Spin conditions in density-matrix bounds: TiH₂, (6e, 8o)

The model geometry, chosen for the triplet, is C2v, with these bond lengths in Å: each Ti–H 1.75. Angle: H1–Ti–H2 120°. H is the Coulomb Hamiltonian of 6 electrons in the 8 natural orbitals of a CASSCF/cc-pVDZ solution, averaged equally over ³B₁ and ¹A₁, with 9 inner orbitals (5 a₁, 2 b₁, 2 b₂) kept full. This finite model is defined by its integrals in double precision, and its lower bounds say nothing about the continuum.

Orbitals (C2v labels; main atomic weights; outer means beyond the valence shells):
1 (a₁): σ(Ti–H); H 1s 72%, Ti 4s 21%
2 (b₂): σ(Ti–H); H 1s 83%, Ti 3d 13%
3 (a₁): on Ti; Ti 3d 82%, Ti 4s 17%
4 (b₁), 5 (a₁), 6 (a₂): Ti 3d
7 (a₁): σ*(Ti–H); Ti 4s 57%, H 1s 26%
8 (b₂): partly outer

The determinant Φ with occupations |22110000⟩ and unpaired spins up lies at −849.5273 hartree. E is H's lowest triplet eigenvalue, in millihartree (mEh) from there, and −E will be called the correlation energy. How much does each way of imposing the spin tighten the lower bound, and can the bounds order the triplet and the singlet of this H?

Energy bounds are rounded outwards (lower ones down, upper ones up). The gaps and percentages that follow come from the printed numbers.

⟨H⟩ is linear in the one- and two-electron density matrices (the moments), so its minimum under conditions that every state obeys is a lower bound, here certified in interval arithmetic. The minimizing moments are called the optimum. With annihilators a, occupations n = a†a and their total N, ⟨B†B⟩ ≥ 0 for any linear combination B of monomials aa (D), a†a† (Q) or a†a (G). For aaa (T1) or a†aa (T2), the three-electron terms cancel in ⟨B†B + BB†⟩ ≥ 0. T2′ is ⟨B†B + CC†⟩ ≥ 0, where C is of type a†aa and B adds single annihilators to it.

Full CI (384 ³B₁ functions) gives a state Ψ with the leading weights |22110000⟩ 0.969, |11110011⟩ 0.012, |20110020⟩ 0.0058, |02110020⟩ 0.0038, |12110010⟩ 0.0031, |20110002⟩ 0.0028 and occupations 1.974, 1.969, 1.000, 1.000, 0.001, 0.001, 0.035, 0.022. Another triplet lies only about 3.7 mEh higher, so an optimum may resemble a mixture of states more than Ψ. Ψ proves E ≤ −31.963 and is numerically exact, so a lower bound's gap to that is its own slack. The lowest singlet (¹A₁, led by |22200000⟩ 0.379, |22020000⟩ 0.261) is at most 4.224, the lowest quintet (⁵B₁, led by |21101100⟩ 0.858, |21001110⟩ 0.042) is at most 127.1 and the lowest septet (⁷A₁, led by |11111100⟩ 0.570, |11011110⟩ 0.278) is at most 376.4.

With only ⟨X(N − 6)⟩ = 0, for X = 1 or a†a, every spin is admitted. ⟨X(S_z − 1)⟩ = 0 admits every S ≥ 1. ⟨S²⟩ = 2 on spin-averaged moments admits mixtures, such as 2/3 singlet and 1/3 quintet (2/3×0 + 1/3×6 = 2). Those trial states give 2/3×4.224 + 1/3×127.1 ≈ 45.2, which is above E, so this mixture does no harm. One can also fix ⟨S²⟩ together with any S_z of the triplet. In the top component, S_z = 1, which is Ψ's and has 4 ↑ and 2 ↓ electrons, ⟨S₋S₊⟩ = 2 − 1×2 = 0, so ⟨XS₊⟩ = 0 as well.

Lower bounds on E, with gaps over the correlation energy (– was not run):
imposed | moments | DQG | DQG+T1 | DQG+T1+T2′ | seconds | ⟨S²⟩ at DQG
no spin | 337 | −38.26 (20%) | −35.23 (10%) | −32.145 (0.57%) | 0.1/0.2/1.6 | 1.94
S², averaged | 337 | −38.13 (19%) | −35.21 (10%) | −32.144 (0.57%) | 0.09/0.2/1.6 | 2.00
S_z = 1 alone | 840 | −34.39 (7.6%) | −32.680 (2.2%) | – | 0.6/1 | 2.01
S², S_z = 0 | 840 | −37.53 (17%) | −34.71 (8.6%) | – | 0.5/0.9 | 2.00
S², S_z = 1, S₊ | 840 | −34.21 (7.0%) | −32.641 (2.1%) | −31.992 (0.091%) | 0.5/1.1/7.7 | 2.00

The top component closes 64% of the averaged DQG gap. In a true triplet, the projection theorem gives that component's n↑, n↓ = n/2 ± 1/2 ⟨s·S⟩ for an orbital with occupation n and spin s. At the DQG optima (uncertified):
orbital | n↑, n↓ in Ψ | top component | averaged n | averaged ⟨s·S⟩ | implied n↑, n↓
1 | 0.988, 0.986 | 0.987, 0.984 | 1.964 | −0.003 | 0.981, 0.984
2 | 0.984, 0.984 | 0.981, 0.981 | 1.963 | −0.006 | 0.979, 0.985
3 | 0.998, 0.002 | 0.957, 0.004 | 0.938 | 0.923 | 0.931, 0.008
4 | 0.999, 0.000 | 0.951, 0.001 | 0.928 | 0.923 | 0.926, 0.003
5 | 0.001, 0.000 | 0.051, 0.001 | 0.081 | 0.083 | 0.082, −0.001
6 | 0.001, 0.000 | 0.042, 0.001 | 0.060 | 0.063 | 0.062, −0.002
7 | 0.019, 0.016 | 0.019, 0.017 | 0.040 | 0.005 | 0.023, 0.018
8 | 0.011, 0.011 | 0.012, 0.011 | 0.026 | 0.011 | 0.019, 0.008
No triplet has n₆↓ = −0.002.

With S_z = 1 alone, the DQG optimum breaks ⟨XS₊⟩ = 0 for X = a†₃↓a₃↑.
term of XS₊ | Ψ | that optimum
a†₁↑a†₃↓a₃↑a₁↓ | −0.001 | −0.002
a†₂↑a†₃↓a₃↑a₂↓ | 0.000 | 0.000
n₃↓ − n₃↑n₃↓ | 0.002 | 0.005
a†₃↓a†₄↑a₄↓a₃↑ | 0.001 | 0.002
a†₃↓a†₅↑a₅↓a₃↑ | 0.000 | 0.001
a†₃↓a†₆↑a₆↓a₃↑ | 0.000 | 0.000
a†₃↓a†₇↑a₇↓a₃↑ | −0.001 | −0.002
a†₃↓a†₈↑a₈↓a₃↑ | 0.000 | 0.001
sum | 0.001 (0 before rounding) | 0.005

Even in the top component, the DQG optimum violates T1, for example on orbitals 2 [σ(Ti–H)], 3 [on Ti] and 4, 5, 6 [Ti 3d]. Take B₁ = a₄↑a₃↑a₂↑ and B₂ = a₆↑a₅↑a₃↑ (braces are anticommutators).
rounded mean of | Ψ | DQG
{B₁†, B₁} = n₂↑n₃↑n₄↑ + (1−n₂↑)(1−n₃↑)(1−n₄↑) = 1 − n₂↑ − n₃↑ − n₄↑ + n₂↑n₃↑ + n₂↑n₄↑ + n₃↑n₄↑ | 0.981 | 0.941
{B₂†, B₂} = n₃↑n₅↑n₆↑ + (1−n₃↑)(1−n₅↑)(1−n₆↑) | 0.002 | −0.002
{B₁†, B₂} = −[n₃↑ + (1−n₃↑)]a†₂↑a†₄↑a₆↑a₅↑ = −a†₂↑a†₄↑a₆↑a₅↑ | −0.015 | −0.083
The last column's −0.002 for B₂ is already impossible, and the cross term makes it worse. For B = B₁ + 7B₂, ⟨B†B + BB†⟩ = 0.941 − 49×0.002 − 14×0.083 = −0.319, against 0.869 in Ψ. Alone, this 2×2 block gives E ≥ −34.16, closing 2.2% of the gap.

There too, the DQG optimum violates T2, for example on orbitals 2 [σ(Ti–H)], 3 [on Ti] and 4, 5, 6 [Ti 3d]. Take B₁ = a†₅↑a₃↑a₂↑ and B₂ = a†₄↑a₆↑a₃↑.
rounded mean of | Ψ | DQG
{B₁†, B₁} = n₂↑n₃↑(1−n₅↑) + (1−n₂↑)(1−n₃↑)n₅↑ = n₅↑ + n₂↑n₃↑ − n₂↑n₅↑ − n₃↑n₅↑ | 0.982 | 0.934
{B₂†, B₂} = n₃↑(1−n₄↑)n₆↑ + (1−n₃↑)n₄↑(1−n₆↑) | 0.003 | 0.001
{B₁†, B₂} = −[n₃↑ + (1−n₃↑)]a†₂↑a†₄↑a₆↑a₅↑ = −a†₂↑a†₄↑a₆↑a₅↑ | −0.015 | −0.083
In the last column the cross term's size exceeds the Cauchy–Schwarz limit √(0.934×0.001) = 0.031. For B = B₁ + 8B₂, ⟨B†B + BB†⟩ = 0.934 + 64×0.001 − 16×0.083 = −0.330, against 0.934 in Ψ. Alone, this 2×2 block gives E ≥ −34.19, closing 0.9% of the gap.

With averaged moments, the DQG optimum violates T1, for example on orbitals 1, 2 [σ(Ti–H)], 3 [on Ti], 7 [σ*(Ti–H)] and 8 [partly outer]. Take B₁ = a₇↓a₃↑a₂↑ and B₂ = a₈↓a₃↑a₁↑.
rounded mean of | averaged Ψ | DQG
{B₁†, B₁} = n₂↑n₃↑n₇↓ + (1−n₂↑)(1−n₃↑)(1−n₇↓) = 1 − n₂↑ − n₃↑ − n₇↓ + n₂↑n₃↑ + n₂↑n₇↓ + n₃↑n₇↓ | 0.0074 | 0.0102
{B₂†, B₂} = n₁↑n₃↑n₈↓ + (1−n₁↑)(1−n₃↑)(1−n₈↓) | 0.0070 | −0.0005
{B₁†, B₂} = [n₃↑ + (1−n₃↑)]a†₂↑a†₇↓a₈↓a₁↑ = a†₂↑a†₇↓a₈↓a₁↑ | −0.0066 | −0.0054
The last column's −0.0005 for B₂ is already impossible, and the cross term makes it worse. For B = B₁ + 2B₂, ⟨B†B + BB†⟩ = 0.0102 − 4×0.0005 − 4×0.0054 = −0.0134, against 0.0090 in the averaged Ψ.

The singlet is bounded with averaged moments and ⟨S²⟩ = 0. With the top component's bounds and the two trial energies, that encloses its height above the triplet.
conditions | singlet ≥ | at least | at most
DQG | −1.53 | −1.53 − (−31.963) = 30.433 | 4.224 − (−34.21) = 38.434
DQG+T1 | 1.15 | 1.15 − (−31.963) = 33.113 | 4.224 − (−32.641) = 36.865
DQG+T1+T2′ | 3.973 | 3.973 − (−31.963) = 35.936 | 4.224 − (−31.992) = 36.216
DQG proves that the triplet is the lower of the two in these orbitals, and the last rung pins the splitting to a width of 0.280, or 0.77% of the trial energies' difference.